Anticommutation bounds for Ising bonds with mixed axes on a polyhedron of 6 triangles, 3 quadrilaterals and 1 hexagon

With Pauli matrices X, Y, Z on 10 sites, H is the sum of
XᵢXⱼ on i–j = 1–6, 2–3, 2–6, 4–10, 6–7, 7–9, 8–10
ZᵢZⱼ on i–j = 1–2, 1–7, 2–4, 3–4, 3–10, 4–5, 5–6, 5–8, 7–8, 8–9, 9–10
Bound its lowest eigenvalue E₀.

Bounds, including those on the stars' eigenvalues, are rounded outwards (lower ones down, upper ones up). Percentages come from the printed bounds.

The 18 terms alone give E₀ ≥ −18×1 = −18. If strings P anticommute in pairs, (Σ cP)² = Σ c². Split H into such groups, and add up their minima:
  X₁X₆ + Z₁Z₇ ≥ −√2
  X₂X₃ + Z₃Z₁₀ ≥ −√2
  X₂X₆ + Z₂Z₄ ≥ −√2
  X₄X₁₀ + Z₄Z₅ ≥ −√2
  X₆X₇ + Z₇Z₈ ≥ −√2
  X₇X₉ + Z₉Z₁₀ ≥ −√2
  X₈X₁₀ + Z₅Z₈ ≥ −√2
  the 4 terms left, one by one, ≥ −4
So E₀ ≥ −7×√2 − 4×1 ≥ −13.900.

Halving some terms between two groups does better:
  X₁X₆ + Z₁Z₇ ≥ −√2
  X₂X₃ + Z₃Z₁₀ ≥ −√2
  0.5X₂X₆ + Z₁Z₂ ≥ −√1.25
  0.5X₂X₆ + Z₂Z₄ ≥ −√1.25
  0.5X₄X₁₀ + Z₃Z₄ ≥ −√1.25
  0.5X₄X₁₀ + Z₄Z₅ ≥ −√1.25
  0.5X₆X₇ + Z₅Z₆ ≥ −√1.25
  0.5X₆X₇ + Z₇Z₈ ≥ −√1.25
  X₇X₉ + Z₈Z₉ ≥ −√2
  0.5X₈X₁₀ + Z₅Z₈ ≥ −√1.25
  0.5X₈X₁₀ + Z₉Z₁₀ ≥ −√1.25
So E₀ ≥ −3×√2 − 8×√1.25 ≥ −13.187.

Or split H into stars, each with half of each of one site's bonds. Their lowest eigenvalues are at least −1.119 for {1,3,9}, −1.415 for {2,7,10}, −1.582 for {4,6,8} and −1.5 for {5}, so E₀ ≥ −13.848.

From above, take a stabilizer state with Z₁Z₂ = Z₁Z₇ = Z₂Z₄ = Z₃Z₄ = Z₃Z₁₀ = Z₄Z₅ = Z₅Z₆ = Z₅Z₈ = Z₈Z₉ = −1. Then Z₇Z₈ = Z₁Z₂·Z₁Z₇·Z₂Z₄·Z₄Z₅·Z₅Z₈ = −1 and Z₉Z₁₀ = Z₃Z₄·Z₃Z₁₀·Z₄Z₅·Z₅Z₈·Z₈Z₉ = −1. The other 7 terms average 0, as each anticommutes with one of these (X₁X₆ with Z₁Z₂, X₂X₃ with Z₁Z₂, X₂X₆ with Z₁Z₂, X₄X₁₀ with Z₂Z₄, X₆X₇ with Z₁Z₇, X₇X₉ with Z₁Z₇, X₈X₁₀ with Z₃Z₁₀). So E₀ ≤ −11×1 = −11.

Diagonalization certifies −12.01750 ≤ E₀ ≤ −12.01749. Relative to that upper bound, the groups are 9.7% off, the stars 15% and the stabilizer state 8.5%. A moment bound minimizes ⟨H⟩ requiring only ⟨O†O⟩ ≥ 0, for O in the span of 1 and:
  the 30 single Paulis (49 moments after symmetry): no gain over −18
  the 18 terms, knowing only which anticommute (Lovász): E₀ ≥ −13.039, 8.5% off
  the terms, with their true products (77 moments): E₀ ≥ −13.039, 8.5% off
  + all strings on a site or bond (481 moments, 0.1 s): E₀ ≥ −12.133, 0.96% off
  + products of touching terms (720 moments, 0.3 s): E₀ ≥ −12.0223, 0.040% off
  + products of any two terms (1537 moments, 3 s): E₀ ≥ −12.01751, <0.001% off

Uncertified means of each type of term:
term | Lovász | last relaxation | a ground state
XX | −0.537 | −0.312 | −0.312
ZZ | −0.844 | −0.894 | −0.894